Building Bazley's bound for ¹A₁, ³A₁ and ³B₂ in BeH₃⁵⁺ (60° rhombus, R = 1.25 bohr)

Two electrons move in the continuum around fixed nuclei: Be, H(1), H(2) and H(3) go round a rhombus of side R, whose angle at Be is 60°, where R = 1.25. In atomic units Ĥ = h₁ + h₂ + 1/r₁₂, with h = −∇²/2 − 4/r_Be − 1/r_H(1) − 1/r_H(2) − 1/r_H(3). Energies omit the nuclear repulsion, 3·1/1.25 + 2·4/1.25 + 4/2.165 ≈ 10.648. The point group is C2v, with Be at (0, 0, 0.62), H(1) at (0, 0.63, −0.46), H(2) at (0, 0, −1.55) and H(3) at (0, −0.63, −0.46). In each of the sectors ¹A₁ (totally symmetric), ³A₁ and ³B₂ (transforming like y), the levels are E₀ ≤ E₁ ≤ …, with each multiplet counted once. Which configurations carry the lower bound on E₀?

Bounds are rounded outwards (lower ones down, upper ones up). Gaps and percentages come from the printed numbers.

The states of h below −1.17 are counted by the eigenvalues above 1 of its Birman–Schwinger kernel. Expanding that in 2024 Sturmians, with a bound on the rest, shows that eigenvalue number 30 is at most 0.982, so there are only 29: 12×a₁ + 7×b₂ + 7×b₁ + 3×a₂. Gaussian orbitals |i⟩ approximate those, and 6×a₁ + 2×b₂ + 2×b₁ + a₂ more, marked °, allow for correlation. Bounds on their residuals prove h ≥ Σ eᵢ|i⟩⟨i| − 1.17(1 − P), where P projects on all 40. These are the main ones used below, with their radius about the centre of charge, their mean inverse distance from each kind of centre (which shows where they sit) and their e:

orbital | √⟨r²⟩ | ⟨1/r_Be⟩ | ⟨1/r_H(1)⟩ | ⟨1/r_H(2)⟩ | e
1a₁ | 0.736 | 3.98 | 0.82 | 0.47 | −10.084
2a₁ | 1.01 | 1.03 | 1.30 | 0.85 | −5.068
1b₂ | 1.19 | 1.01 | 1.01 | 0.55 | −4.139
3a₁ | 1.7 | 1.08 | 0.56 | 0.39 | −3.395
4a₁ | 1.6 | 0.76 | 0.79 | 1.28 | −3.214
2b₂ | 1.6 | 0.78 | 0.84 | 0.61 | −2.780
5a₁ | 2.2 | 0.59 | 0.61 | 0.49 | −2.356
3b₂ | 2.5 | 0.53 | 0.53 | 0.39 | −2.082
7a₁ | 2.6 | 0.57 | 0.53 | 0.60 | −1.790
8a₁ | 3.0 | 0.55 | 0.40 | 0.37 | −1.771
4b₂ | 2.7 | 0.47 | 0.48 | 0.52 | −1.633
7b₂ | 4.3 | 0.33 | 0.33 | 0.26 | −1.250
13a₁° | 1.7 | 1.99 | 0.77 | 0.60 | −0.923
14a₁° | 1.9 | 1.61 | 0.77 | 0.70 | −0.852
17a₁° | 2.0 | 1.73 | 1.09 | 0.70 | −0.212
9b₂° | 2.1 | 1.33 | 0.94 | 0.47 | −0.137

Without repulsion a configuration has its bare energy, the sum of its e. A state with an electron outside P is only known to lie above −10.084 − 1.17 = −11.254, a ceiling on every bound from these orbitals. Bazley's projection restores part of the repulsion: by Cauchy–Schwarz, 1/r₁₂ is at least the operator that is (Q r₁₂ Q)⁻¹ on a set Q of configurations and 0 elsewhere, so that replacement lowers every level. A bound is set either by an eigenvalue of the matrix inside Q or by something left outside. Q starts from the lowest configuration. Each later step adds the lowest one outside if that holds the bound down, and otherwise the one that gains most at that step. The first few give a certificate: with their bare energies D on a diagonal and a rounded matrix M ≥ Q r₁₂ Q, completing squares in D + M⁻¹ − x leaves as many negative ones as there are eigenvalues below x. That is done with the exact M⁻¹ and shown rounded, without terms under 0.0005, and rounding M and x can leave it a little below the table's row for the same configurations. The conclusions use each table's last row, and not these short certificates.

¹A₁ has 18·19/2 (a₁⊗a₁) + 9·10/2 (b₂⊗b₂) + 9·10/2 (b₁⊗b₁) + 4·5/2 (a₂⊗a₂) = 271 configurations. From above, 128 correlated Gaussians give −17.8313, which leaves 2.3367 to recover from bare (1a₁)².

added to Q | its bare energy | bound set by | E₀ ≥ | recovered
(1a₁)² | −10.084 − 10.084 = −20.168 | Q's matrix | −18.351 | 77.8%
1a₁ 3a₁ | −10.084 − 3.395 = −13.479 | Q's matrix | −18.320 | 79.1%
1a₁ 2a₁ | −10.084 − 5.068 = −15.152 | Q's matrix | −18.296 | 80.1%
1a₁ 4a₁ | −10.084 − 3.214 = −13.298 | Q's matrix | −18.280 | 80.8%
1a₁ 14a₁° | −10.084 − 0.852 = −10.936 | Q's matrix | −18.266 | 81.4%
1a₁ 8a₁ | −10.084 − 1.771 = −11.855 | Q's matrix | −18.246 | 82.3%
1a₁ 17a₁° | −10.084 − 0.212 = −10.296 | Q's matrix | −18.226 | 83.1%
all 271 |  | Q's matrix | −18.044 | 90.9%

For the first three, with x = −18.302:

rows of M | rows of M⁻¹, to four decimals | diagonal of D + M⁻¹ − x
0.552  −0.120  0.117 | 1.8770  0.1527  −0.1521 | 0.0110
−0.120  1.325  −0.151 | 0.1527  0.7773  0.0770 | 5.6003
0.117  −0.151  1.292 | −0.1521  0.0770  0.7968 | 3.9468

The quadratic form is about 5.600(v₂ + 0.027v₁ + 0.014v₃)² + 3.946(v₃ − 0.039v₁)² + 0.0008v₁². Outside Q nothing is below 1a₁ 4a₁ at −13.298, so E₀ ≥ −18.302, against the table's −18.296.

³A₁ has 18·17/2 (a₁⊗a₁) + 9·8/2 (b₂⊗b₂) + 9·8/2 (b₁⊗b₁) + 4·3/2 (a₂⊗a₂) = 231 configurations. From above, 256 correlated Gaussians give −14.3222, which leaves 0.8298 to recover from bare 1a₁ 2a₁.

added to Q | its bare energy | bound set by | E₀ ≥ | recovered
1a₁ 2a₁ | −10.084 − 5.068 = −15.152 | Q's matrix | −14.412 | 89.2%
1a₁ 4a₁ | −10.084 − 3.214 = −13.298 | Q's matrix | −14.391 | 91.7%
2a₁ 3a₁ | −5.068 − 3.395 = −8.463 | Q's matrix | −14.386 | 92.3%
1a₁ 5a₁ | −10.084 − 2.356 = −12.440 | Q's matrix | −14.382 | 92.8%
2a₁ 13a₁° | −5.068 − 0.923 = −5.991 | Q's matrix | −14.378 | 93.3%
1a₁ 7a₁ | −10.084 − 1.790 = −11.874 | Q's matrix | −14.375 | 93.6%
1a₁ 13a₁° | −10.084 − 0.923 = −11.007 | Q's matrix | −14.370 | 94.2%
all 231 |  | Q's matrix | −14.338 | 98.1%

For the first three, with x = −14.387:

rows of M | rows of M⁻¹, to four decimals | diagonal of D + M⁻¹ − x
1.351  −0.328  −0.139 | 0.7770  0.1302  0.0509 | 0.0120
−0.328  1.945  0.031 | 0.1302  0.5361  0.0007 | 1.6251
−0.139  0.031  2.043 | 0.0509  0.0007  0.4929 | 6.4169

The quadratic form is about 6.417(v₃ + 0.008v₁)² + 1.625(v₂ + 0.080v₁)² + 0.0012v₁². Outside Q nothing is below 1a₁ 3a₁ at −13.479, so E₀ ≥ −14.387, against the table's −14.386.

³B₂ has 18·9 (a₁⊗b₂) + 9·4 (b₁⊗a₂) = 198 configurations. From above, 256 correlated Gaussians give −13.3428, which leaves 0.8802 to recover from bare 1a₁ 1b₂.

added to Q | its bare energy | bound set by | E₀ ≥ | recovered
1a₁ 1b₂ | −10.084 − 4.139 = −14.223 | Q's matrix | −13.441 | 88.8%
1a₁ 3b₂ | −10.084 − 2.082 = −12.166 | Q's matrix | −13.425 | 90.7%
1a₁ 2b₂ | −10.084 − 2.780 = −12.864 | Q's matrix | −13.416 | 91.7%
1a₁ 9b₂° | −10.084 − 0.137 = −10.221 | Q's matrix | −13.409 | 92.5%
1a₁ 7b₂ | −10.084 − 1.250 = −11.334 | Q's matrix | −13.401 | 93.4%
1b₂ 3a₁ | −4.139 − 3.395 = −7.534 | Q's matrix | −13.396 | 94.0%
2a₁ 2b₂ | −5.068 − 2.780 = −7.848 | Q's matrix | −13.394 | 94.2%
all 198 |  | Q's matrix | −13.362 | 97.8%

For the first three, with x = −13.418:

rows of M | rows of M⁻¹, to four decimals | diagonal of D + M⁻¹ − x
1.280  −0.286  −0.233 | 0.8210  0.0911  0.1065 | 0.0160
−0.286  2.416  0.138 | 0.0911  0.4260  −0.0224 | 1.6780
−0.233  0.138  1.678 | 0.1065  −0.0224  0.6126 | 1.1666

The quadratic form is about 1.678(v₂ + 0.054v₁ − 0.013v₃)² + 1.166(v₃ + 0.092v₁)² + 0.0011v₁². Outside Q nothing is below 1a₁ 4b₂ at −11.717, so E₀ ≥ −13.418, against the table's −13.416.

Taking out of the full Q every configuration with an orbital of one symmetry lowers the bounds by:

orbitals | ¹A₁ | ³A₁ | ³B₂
a₁ | 2.124 (to bare (1a₁)²) | 0.814 (to bare 1a₁ 2a₁) | 0.861 (to bare 1a₁ 1b₂)
b₂ | 0.026 | 0.004 | 0.861 (to bare 1a₁ 1b₂)
b₁ | 0.026 | 0.003 | 0.003
a₂ | 0.001 | under 0.001 | 0.003

The full bounds took 24 s. In the vector that attains each (uncertified), the slack comes from the projected repulsion and from replacing h by e. Those two parts reach from the unrounded bound up to that vector's own true energy, and so need not add up to the gap to the Gaussians' upper bound. That gap is also given relative to the ionization energy (the ion's ground energy, from a separate trial function, less this level's upper bound: −10.079 + 17.831 = 7.752 for ¹A₁, −10.079 + 14.322 = 4.243 for ³A₁, −10.079 + 13.342 = 3.263 for ³B₂).

sector | leading weights | true − projected repulsion | ⟨h₁ + h₂⟩ − bare | gap
¹A₁ | (1a₁)² 0.988, 1a₁ 2a₁ 0.0046, 1a₁ 3a₁ 0.0025 | 2.2486 − 2.0376 = 0.2110 | 0.0221 | 0.2127 (2.7%)
³A₁ | 1a₁ 2a₁ 0.984, 1a₁ 4a₁ 0.010, 1a₁ 3a₁ 0.0022 | 0.7881 − 0.7808 = 0.0073 | 0.0110 | 0.0158 (0.37%)
³B₂ | 1a₁ 1b₂ 0.976, 1a₁ 2b₂ 0.014, 1a₁ 3b₂ 0.0065 | 0.8287 − 0.8174 = 0.0113 | 0.0106 | 0.0192 (0.59%)